How strongly is ⁶⁴Zn⁺–²⁰Ne bound?

Let ρ = r/(3 Å) > 0 be the scaled separation in ⁶⁴Zn⁺–²⁰Ne, and u = 1/ρ. At rotational quantum number J, in cm⁻¹,

H = −B d²/dρ² + BJ(J + 1)u² + V, B = 0.123, V = −394u⁴ + 851u⁶ − 3320u⁸ + 4543u¹⁰ − 2442u¹² + 476u¹⁴.

B belongs to the reduced mass 15.23 daltons. V was fitted to counterpoise-corrected CCSD(T) energies in a diffuse triple-zeta basis from 2.4 to 6.4 Å (rms error 0.2% of the depth), so its coefficients are not the true long-range constants. The rounded numbers define H, whose continuum starts at 0.

Bound the lowest energy E at J = 0, and find the highest J at which H has a negative eigenvalue. All claims are about this model, not about experiment.

Bounds, including the tabulated min U and any figure marked "at least" or "at most", are rounded outwards (lower ones down, upper ones up). The percentages below come from the printed numbers.

V is lowest at u = 1.0269 (r = 2.921 Å), so E ≥ −289.34. The harmonic quantum there is 51.73. For any W(u), H = B(−d/dρ + W)(d/dρ + W) + U at J = 0, with U = V − 0.123(W² + u² dW/du), so E ≥ min U. The wall 476u¹⁴ keeps U bounded below only if W has degree at most 7, with a top coefficient of at most 62.3 in size. With a constant and one power, the bounds and their slack (the distance to the best upper bound below, −264.1307) are:

W | min U | slack/zero-point energy (25.2)
48 − 47u | −284 | 79%
47 − 46u² | −278 | 55%
46.9 − 45u³ | −271.3 | 28%
45.51 − 42.6u⁴ | −266.2 | 8.2%
32 − 29.3u⁵ | −269.1 | 20%
23 − 20.5u⁶ | −272.0 | 31%
16.1 − 14.2u⁷ | −275 | 43%

The best of these has U ≈ −254.753 + 82.927u⁴ + 20.959u⁵ + 851.000u⁶ − 3543.215u⁸ + 4543.000u¹⁰ − 2442.000u¹² + 476.000u¹⁴, with minima −254.75 at u = 0, −266.13 at u = 1.01 and −265.43 at u = 1.27. Each row below adds the power for which the search found the highest bound (the time is for its last solution alone):

added | W | min U | slack | time
u⁷ | 46.487 − 44.6u⁴ + 0.82u⁷ | −265.9 | 7.0% | 200 ms
u | 21.2947 + 49.725u − 79.9242u⁴ + 11.907u⁷ | −264.156 | 0.10% | 500 ms
u⁶ | −20.863 + 128.562u − 178.8268u⁴ + 118.8206u⁶ − 44.6979u⁷ | −264.1394 | 0.035% | 200 ms
u² | −17.70936 + 100.7509u + 48.7947u² − 224.50636u⁴ + 156.6759u⁶ − 61.0121u⁷ | −264.1390 | 0.033% | 200 ms
u³ | 44.024 − 173.7945u + 532.3038u² − 415.4231u³ − 64.7533u⁴ + 136.7065u⁶ − 56.0689u⁷ | −264.1387 | 0.032% | 200 ms
u⁵ | 41.855 − 88.1224u + 70.47u² + 659.9643u³ − 1388.05367u⁴ + 896.3065u⁵ − 177.237u⁶ − 12.1887u⁷ | −264.1385 | 0.031% | 200 ms

From above, ρ^196 exp(−198.5ρ) has ⟨uⁿ⟩ = 397ⁿ(392 − n)!/392!. Its kinetic energy is 12.3951 and ⟨V⟩ = −420.9022 + 954.2296 − 3948.1567 + 5789.6198 − 3370.1222 + 718.8945, so E ≤ −264.042. With the same exponential, Ritz's method gives −264.1298 with ρ^195 to ρ^198 and −264.1307 with ρ^193 to ρ^202. The dissociation energy of ⁶⁴Zn⁺–²⁰Ne thus lies in [264.1307, 264.1385] cm⁻¹, at least 91.2% of the well's depth. The harmonic level, min V plus half the quantum or −263.475, is too high by at least 0.65.

Rotation unbinds the pair once 0.123J(J + 1) + U/u² ≥ 0 everywhere. With W = 0, V/u² ≥ −293.94, which rules out J ≥ 49. With W = 29.4525u − 16.3039u² + 174.3169u³ − 213.0151u⁴ − 83.9943u⁵ + 122.8894u⁶ − 22.9776u⁷,

U/u² ≈ −110.319 + 122.138u − 1753.999u² + 2347.308u³ − 3080.656u⁴ + 7816.559u⁵ − 4620.195u⁶ − 9763.341u⁷ + 11100.170u⁸ + 1335.149u⁹ − 4774.299u¹⁰ + 694.631u¹¹ + 411.060u¹² ≥ −275.799,

and 0.123·47·48 = 277.488 rules out J ≥ 47. At J = 46, 60 powers of ρ give an energy of at most −8.67. So the last bound rotational level of ⁶⁴Zn⁺–²⁰Ne has J = 46.

Gaps and ratios use the printed bounds unless stated. Intermediate decimals and uncertified values are each rounded from full precision. The final lower bound is that of the W with 8 adjustable terms.